Freezing one spin at a time: a lower bound for a C₁₃H₁₃ anion with one hexagon in the Hubbard model

The neutral parent is C₁₃H₁₃, with the SMILES [CH2]C=Cc1ccccc1C(=C)C=C. Its 13 carbons, numbered in that order, have one π orbital each, and the 13 bonds are 1–2–…–11, 12–13, 4–9 and 10–12. The Hamiltonian is H = −t Σ hᵢⱼ + U Σ nᵢ↑nᵢ↓, where hᵢⱼ = Σσ (c†ᵢσ cⱼσ + h.c.) hops along a bond. Here t = 1 and U = 4, so energies are in units of t.

We bound E₀, the lowest energy of this finite lattice model with 14 π electrons, from below using only 13×13 matrices.

Bounds are rounded outwards (lower ones down, upper ones up), unless marked “about”. Gaps and percentages come from the printed numbers.

The Hückel levels are ±2.307, ±1.732, ±1.536, ±1 (twice), ±0.565 and 0, so 14 free electrons close a shell below a gap of 0.565. Minimizing the one-body part and the interaction separately gives about −12.28. From above, the best determinant found, which breaks spin symmetry with |n↑ − n↓| up to 0.88, gives −2.902 and a matrix-product state of bond dimension 200 gives E₀ ≤ −4.742, a correlation energy of 1.840.

Every multiplet has a state with seven electrons of each spin. Write H = H↑ + H↓, where H↑ has the up spins' one-body terms and half of the interaction. The down electrons don't move in H↑ (a Falicov–Kimball model), so its minimum is found by freezing them on seven atoms, raising those by 2, and filling the lowest seven levels. H↓ has the same minimum. There are 1,716 patterns, and all were bounded in interval arithmetic in 0.1 s. These are the lowest eight and the highest two. A bond is cut if just one of its ends holds a frozen electron.

frozen on | equivalent patterns | bonds cut | moving electrons there | energy ≥
{2, 4, 6, 8, 9, 10, 13} | 1 | 10 | 1.92 | −2.9690
{2, 4, 6, 8, 10, 12, 13} | 1 | 11 | 1.94 | −2.9515
{2, 4, 6, 7, 8, 10, 13} | 1 | 11 | 1.94 | −2.9515
{2, 4, 5, 6, 8, 10, 13} | 1 | 11 | 1.95 | −2.9299
{2, 4, 6, 8, 10, 11, 12} | 1 | 11 | 1.95 | −2.8955
{2, 4, 6, 8, 9, 10, 12} | 1 | 9 | 1.92 | −2.8782
{2, 3, 4, 6, 8, 10, 13} | 1 | 11 | 1.94 | −2.8720
{2, 4, 6, 8, 9, 11, 12} | 1 | 11 | 1.97 | −2.8665
{1, 2, 5, 10, 11, 12, 13} | 1 | 4 | 2.42 | −1.6006
{1, 2, 9, 10, 11, 12, 13} | 1 | 3 | 2.59 | −1.5722

With {2, 4, 6, 8, 9, 10, 13} frozen, the filled levels are −1.235, −0.955, −0.831, −0.414, −0.190, −0.078 and 0.734, and the next is 2.152. Before rounding, the filled levels add up to the table's first energy, so E₀ ≥ 2×(−2.9690) = −5.9380. That closes 84% of the distance from −12.28 to the upper bound and leaves 65% of the correlation energy.

Nothing yet makes the frozen and the moving electrons share one density, as the two spins do at Sᶻ = 0 in any multiplet. Adding Σ wᵢ(nᵢ↑ − nᵢ↓) to H↑ and subtracting it from H↓ leaves H unchanged, and keeps the halves mirror images. A moving electron now pays wᵢ and a frozen one −wᵢ. The table gives densities per spin and atom for the pattern above, each rounded on its own, and tuned values of w, with w₁ = 0.

atom | frozen | moving | trial state | w
1 | 0 | 0.89 | 0.54 | 0
2 | 1 | 0.20 | 0.54 | −0.12
3 | 0 | 0.84 | 0.59 | −0.04
4 | 1 | 0.28 | 0.56 | −0.14
5 | 0 | 0.82 | 0.54 | −0.09
6 | 1 | 0.22 | 0.53 | −0.11
7 | 0 | 0.81 | 0.55 | −0.1
8 | 1 | 0.28 | 0.53 | −0.1
9 | 1 | 0.54 | 0.56 | −0.13
10 | 1 | 0.27 | 0.53 | −0.13
11 | 0 | 0.90 | 0.53 | 0.02
12 | 0 | 0.81 | 0.51 | −0.11
13 | 1 | 0.13 | 0.51 | −0.03

lowest patterns now | bonds cut | filled levels' sum ≥ | Σw over the pattern | energy ≥
{3, 5, 7, 9, 10, 11, 13} | 10 | −3.2222 | −0.5 | −2.7222
{2, 4, 5, 7, 9, 11, 12} | 11 | −3.3910 | −0.67 | −2.7210
{1, 4, 6, 8, 10, 11, 12} | 10 | −3.2889 | −0.57 | −2.7189
{1, 4, 6, 8, 10, 11, 13} | 11 | −3.2077 | −0.49 | −2.7177
{1, 4, 6, 7, 8, 10, 13} | 10 | −3.3265 | −0.61 | −2.7165
{3, 5, 7, 8, 9, 11, 12} | 10 | −3.2662 | −0.55 | −2.7162

So E₀ ≥ 2×(−2.7222) = −5.4444, and the gap shrinks by 41%, to 38% of the correlation energy. For other U and electron numbers N the same steps give:

U | N | a lowest pattern at w = 0 | bonds cut | E₀ ≥ | with tuned w | E₀ ≤ (determinant)
−4 | 14 | {1, 3, 5, 7, 9, 11, 12} | 13 | −36.648 | −36.355 | −34.039
0.5 | 14 | {2, 4, 6, 8, 10, 12, 13} | 11 | −14.598 | −14.464 | −14.374
2 | 14 | {2, 4, 6, 8, 10, 12, 13} | 11 | −10.316 | −9.939 | −8.709
8 | 14 | {2, 4, 6, 8, 9, 10, 13} | 10 | 0.511 | 0.989 | 3.757
16 | 14 | {2, 4, 6, 8, 9, 10, 12} | 9 | 10.309 | 10.731 | 13.090
4 | 12 | {1, 3, 5, 7, 11, 12} | 10 | −9.938 | −9.445 | −6.902
4 | 16 | {2, 4, 5, 6, 7, 8, 9, 10} | 5 | 0.227 | 1.201 | 3.787